Seven neutrons in the 0i13/2 shell with a schematic force: bounds on the lowest I = 5/2 level

Seven neutrons occupy one j = 13/2 orbit, a finite basis of 14 states. In MeV,
H = −n₀ − 2 n₂ + n₄ + 3 n₆ − 2 n₈ − n₁₀ + 3 n₁₂,
where n_J counts the pairs of angular momentum J = 0, 2, …, 12. Bound E, the lowest of the seven levels with total spin I = 5/2.

Bounds are rounded outwards (lower ones down, upper ones up), and the certificate's collected terms down. Gaps and percentages come from the printed numbers.

⟨H⟩ depends only on the mean n_J ≥ 0, so minimizing it under any conditions that every state obeys bounds E from below. There are 7·6/2 = 21 pairs, so E ≥ 21·(−2) = −42. Written as a sum over pairs, I² fixes X = 6 n₂ + 20 n₄ + 42 n₆ + 72 n₈ + 110 n₁₀ + 156 n₁₂ at I(I + 1) + 7·5·j(j + 1) = 35/4 + 6825/4 = 1715. These sum rules give −36.66, at n₈ = 595/38 and n₁₀ = 203/38.

The square of the rank-k multipole operator (k = 2, …, 13) can't be negative. Recoupled into pairs, it is G_k = 7 + 2 Σ R_k(J) n_J ≥ 0, with R_k(J) = −14{13/2 13/2 J; 13/2 13/2 k} (a 6j symbol). With v particles unpaired (the seniority), the quasi-spin Casimir gives n₀ = (7 − v)(9 − v)/28. The levels divide into 1 with v = 3, 4 with v = 5 and 2 with v = 7, so n₀ ≤ 6/7.

Of these 13 inequalities the minimum violates four. Each step imposes the violated one that raises the bound most. Bounds come from the unrounded minima.
1. G₂ = 7 + (260 n₀ + 213 n₂ + 115 n₄ − 6 n₆ − 106 n₈ − 125 n₁₀ + 13 n₁₂)/130 is −10.9 there. Imposing G₂ ≥ 0 gives E ≥ −28.05, at n₂ ≈ 4.96, n₈ ≈ 2.09 and n₁₀ ≈ 13.95. In its place, G₉ (which was −4.7) would give −32.57, G₁₀ (which was −4.7) would give −33.03 and G₅ (which was −0.47) would give −36.35.
2. G₃ = 7 − (48620 n₀ + 31603 n₂ + 2105 n₄ − 19994 n₆ − 16654 n₈ + 10725 n₁₀ + 17303 n₁₂)/24310 is −4.2 there. Imposing G₃ ≥ 0 gives E ≥ −25.78, at n₂ ≈ 4.25, n₈ = 211/38, n₁₀ ≈ 9.94 and n₁₂ ≈ 1.26. In its place, G₈ (which was −6.4) would give −26.21 and G₁₀ (which was −1.2) would give −27.68.
3. G₁₀ = 7 + (50388 n₀ − 24225 n₂ + 14877 n₄ − 2910 n₆ − 17610 n₈ − 3607 n₁₀ − 117 n₁₂)/25194 is −2.40 there. Imposing G₁₀ ≥ 0 gives E ≥ −24.91, at n₀ ≈ 0.836, n₂ ≈ 3.25, n₈ ≈ 5.96, n₁₀ ≈ 9.63 and n₁₂ ≈ 1.33. In its place, G₈ (which was −2.4) would give −25.04.
Now all 13 hold. For a certificate, subtract the conditions with rounded multipliers, collect terms, and give all 21 pairs the lowest coefficient:
H ≥ H − 1.836 G₂ − 0.649 G₃ − 0.3627 G₁₀ − 0.04731 (X − 1715)
≥ 61.2027 − 4.0994 n₀ − 4.0997 n₂ − 1.7284 n₄ + 0.6058 n₆ − 4.1004 n₈ − 4.1005 n₁₀ − 4.1004 n₁₂
≥ 61.2027 − 21·4.1005 ≥ −24.91.
Leaving out one group at a time, the linear program falls to −32.57 without the even-rank G_k and to −25.17 without the odd-rank G_k, and can spare seniority.

Trial states in this sector bound E from above. The one of seniority 3, with n_J ≈ 0.86, 1.06, 2.31, 2.90, 5.05, 4.33, 4.49, gives E ≤ 7.08. One of greatest G₂, with n_J ≈ 0.29, 2.00, 2.57, 4.23, 2.63, 3.58, 5.71, gives E ≤ 19.26. The best I = 5/2 vector in 162 determinants (20 ms), with n_J ≈ 0.29, 2.02, 2.16, 1.86, 4.40, 7.35, 2.92, gives E ≤ −3.97. The best vector's excess of 20.94 MeV over −24.91 comes from the certificate's terms (multiplier times value in the unrounded state), led by 4.7063·1.86 for n₆ (42%), 2.3721·2.16 for n₄ (24%), 1.836·2.35 for G₂ (21%), 0.649·2.83 for G₃ (9%) and 0.3627·2.55 for G₁₀ (4%).

For O of the form a†a†a† (T1) or a†a†a (T2), the three-body terms of O†O + OO† ≥ 0 cancel, which leaves 34 matrix conditions on the n_J, of size ≤ 7. Step 3 violates 27, above all T2 at rank 9/2. That one implies 62 n₀ + 2 n₂ + 61 n₄ + 120 n₆ − 23 n₈ − 21 n₁₀ − 5 n₁₂ ≥ 0, where step 3 has −288, and this cut alone gives −13.69. With all 34, a minimum (uncertified) has n_J ≈ 0.74, 2.28, 0.97, 1.65, 5.44, 7.10, 2.82.
conditions | E ≥ | gap | time
sum rules | −36.66 | 191% | <1 ms
linear program | −24.91 | 122% | 1 ms
+ T1 | −9.40 | 32% | 20 ms
+ T2 | −8.90 | 29% | 40 ms
Gaps to the upper bound are shares of the 17.12 MeV of binding below 13.15, the mean energy of all states. So −8.90 ≤ E ≤ −3.97 MeV, with the lower bound from the T2 row, whose own certificate isn't printed.

Adding ⟨H⟩ ≤ −3.97 and extremizing each n_J encloses its mean in the true lowest state.
J | linear program | + T1, T2
0 | 0.00 to 0.86 | 0.08 to 0.86
2 | 0.55 to 4.06 | 1.39 to 2.85
4 | 0.00 to 4.87 | 0.64 to 2.76
6 | 0.00 to 3.85 | 1.33 to 2.70
8 | 1.05 to 10.12 | 3.39 to 7.14
10 | 1.69 to 11.62 | 4.38 to 8.80
12 | 0.92 to 5.72 | 2.19 to 4.03
An average state has n₂ = 15/13, so the lowest one has at least 1.2 times as many J = 2 pairs.